Young-diagram inequalities for an SU(3) strip with three sites, two triangles and one square per cell

For each n ∈ ℤ, the sites aₙ, bₙ and cₙ have three states (colours), P swaps two sites, and

H = Σₙ [P(aₙ, bₙ) + P(aₙ, cₙ) + P(cₙ, aₙ₊₂) + P(aₙ, bₙ₊₁) + P(bₙ, aₙ₊₁) + P(bₙ, bₙ₊₁)].

Bound the ground-state energy per cell, e, in exact rationals.

Bounds are rounded outwards (lower ones down, upper ones up), but values after ≈ are rounded to the nearest. The gap and percentages come from the printed bounds.

Averaged over n, let x = ⟨P(aₙ, bₙ)⟩, y = ⟨P(aₙ, cₙ) + P(cₙ, aₙ₊₂)⟩/2, z = ⟨P(aₙ, bₙ₊₁) + P(bₙ, aₙ₊₁)⟩/2 and u = ⟨P(bₙ, bₙ₊₁)⟩, so that e = x + 2y + 2z + u. A block here is two groups of sites, with one coupling inside each and one between them. The sum P(A) of all swaps in a group equals Σ(column − row) over the boxes of its Young diagram, which has at most three rows and is written by row lengths. The swaps across are P(A; B) = P(A ∪ B) − P(A) − P(B), and α⊗β → γ gives the diagrams of A, B and A ∪ B. A block's lowest level, averaged over its images under the lattice's symmetries, is a linear inequality on the means, and a linear program combines these.

Single bonds give x ≥ −1, y ≥ −1, z ≥ −1 and u ≥ −1, so e ≥ −1 − 2 − 2 − 1 = −6. Such blocks of three gain nothing in x, y, z and u alone.

Blocks of four sites:
- P(c₁, b₃, c₃; a₃) is least for [21]⊗[1] → [211], at −2 − 0 = −2, so x + 2y ≥ −2 (the last optimum had −3).
- P(a₁, a₂; b₁, b₂) is least for [11]⊗[2] → [211], at −2 + 1 − 1 = −2, tied with [2]⊗[11] → [211] and [2]⊗[2] → [22], so x + z ≥ −1 (was −2).
- P(b₁, a₂, b₃; b₂) is least for [21]⊗[1] → [211], at −2 − 0 = −2, so x + 2u ≥ −2 (was −3).
- P(a₁, a₃; c₁, b₂) is least for [11]⊗[2] → [211], at −2 + 1 − 1 = −2, tied with [2]⊗[11] → [211] and [2]⊗[2] → [22], so y + z ≥ −1 (was −2).
Then e = (1/6)(x + 2y) + (1/3)(x + z) + (1/2)(x + 2u) + (5/3)(y + z) ≥ −1/3 − 1/3 − 1 − 5/3 = −10/3 ≈ −3.3333. An optimal point is x = −2/3, y = −2/3, z = −1/3, u = −2/3.

Blocks of five sites:
- P(c₁, b₂, b₃, c₃; a₃) is least for [22]⊗[1] → [221], at −2 − 0 = −2, tied with [31]⊗[1] → [311], so x + 2y + z ≥ −2 (was −7/3).
- P(b₁, a₂, a₃, b₃; b₂) is least for [22]⊗[1] → [221], at −2 − 0 = −2, tied with [31]⊗[1] → [311], so x + z + 2u ≥ −2 (was −7/3).
Then e = (1/2)(x + 2y + z) + (1/2)(x + z + 2u) + (y + z) ≥ −1 − 1 − 1 = −3. An optimal point is x = 0, y = −1, z = 0, u = −1. Such blocks of six gain nothing in x, y, z and u alone.

Bring in the uncoupled p = ⟨P(bₙ, bₙ₊₂)⟩, which must cancel in the end:
- P(c₁, b₂, b₃, c₃, b₄; a₃) is least for [32]⊗[1] → [321], at 0 − 2 = −2, tied with [41]⊗[1] → [411], so x + 2y + 2z ≥ −2.
- P(b₁, a₂, b₂, b₃) is least in [211], at −1 − 2 + 1 = −2, so x + 2z + 2u + p ≥ −2.
- 2P(b₁, b₃; b₂) − P(b₁, b₃) is least for [11]⊗[1] → [111], at 2(−3 + 1) − (−1) = −3, tied with [2]⊗[1] → [21], so 4u − p ≥ −3.
Then e = (1/3)(x + 2y + z) + (1/2)(x + 2y + 2z) + (1/6)(x + 2z + 2u + p) + (1/3)(y + z) + (1/6)(4u − p) ≥ −2/3 − 1 − 1/3 − 1/3 − 1/2 = −17/6 ≈ −2.8333. An optimal point is x = 0, y = −1, z = 0, u = −5/6, p = −1/3.

Bring in the uncoupled q = ⟨P(cₙ, cₙ₊₂)⟩, which must cancel in the end:
- P(a₁, a₃, c₃; c₁) is least for [21]⊗[1] → [211], at −2 − 0 = −2, so 2y + q ≥ −2.
- 2P(c₁, c₃; a₃) − P(c₁, c₃) is least for [11]⊗[1] → [111], at 2(−3 + 1) − (−1) = −3, tied with [2]⊗[1] → [21], so 4y − q ≥ −3.
Then e = (5/6)(x + 2y + 2z) + (1/6)(x + 2z + 2u + p) + (1/18)(2y + q) + (1/18)(4y − q) + (1/6)(4u − p) ≥ −5/3 − 1/3 − 1/9 − 1/6 − 1/2 = −25/9 ≈ −2.7778. An optimal point is x = 0, y = −5/6, z = −1/6, u = −7/9, p = −1/9, q = −1/3.

All two-group blocks of up to six among nine consecutive sites (ordered a₁, b₁, c₁, a₂, …), with 18 unknowns, give e ≥ −103/38 ≈ −2.7105 from 7 inequalities, a separate certificate that is not printed. The uncoupled p and q were picked with hindsight, by trying subsets of the means in this program's certificate.

From above, take products of antisymmetrized blocks. A swap is −1 inside one, and between blocks its mean is the chance of equal colours. Periods of 1, 2, 3 and 4 cells were searched.
- Single sites, repeated every two cells: give colour 1 to a₁, a₂, colour 2 to b₁, c₁, c₂ and colour 3 to b₂. Then x = 0, y = 0, z = 0 and u = 0, so e ≤ 0.
- Pairs, repeated every four cells: antisymmetrize a₁b₁ in colours {1, 2}, a₂c₂ in colours {1, 2}, a₃b₃ in colours {1, 2} and a₄c₄ in colours {1, 3}; give colour 3 to c₁, b₂, c₃, b₄. Then x = (−2×1 + 0 + 1/2)/4 = −3/8, y = (4×0 − 2×1 + 2×1/4)/8 = −3/16, z = (2×1/2 + 4×0 + 2×1/4)/8 = 3/16 and u = 0, so e ≤ −3/8 = −0.375.
- Up to three sites, repeated every four cells: antisymmetrize c₁a₃c₃ in a singlet, a₂b₂b₃ in a singlet, c₂a₄c₄ in a singlet and b₄a₅b₅ in a singlet. Then x = (−2×1 + 2×1/3)/4 = −1/3, y = (4×1/3 − 4×1)/8 = −1/3, z = (6×1/3 − 2×1)/8 = 0 and u = (2×1/3 − 2×1)/4 = −1/3, so e ≤ −4/3 ≈ −1.3333.

Numerically, weighted clusters of 9 sites certify e ≥ −2.461 (0.7 s for the best cluster tried), and a matrix-product state of bond dimension 32 certifies e ≤ −1.864 (11 s). The gap between the rational bounds −103/38 (from all two-group blocks) and −4/3 is 1.38, about 36% of the best upper bound's depth below the infinite-temperature energy of 2.

The matrix-product state has x = −0.374, y = −0.443, z = −0.130, u = −0.343, p = 0.588 and q = −0.136 (uncertified).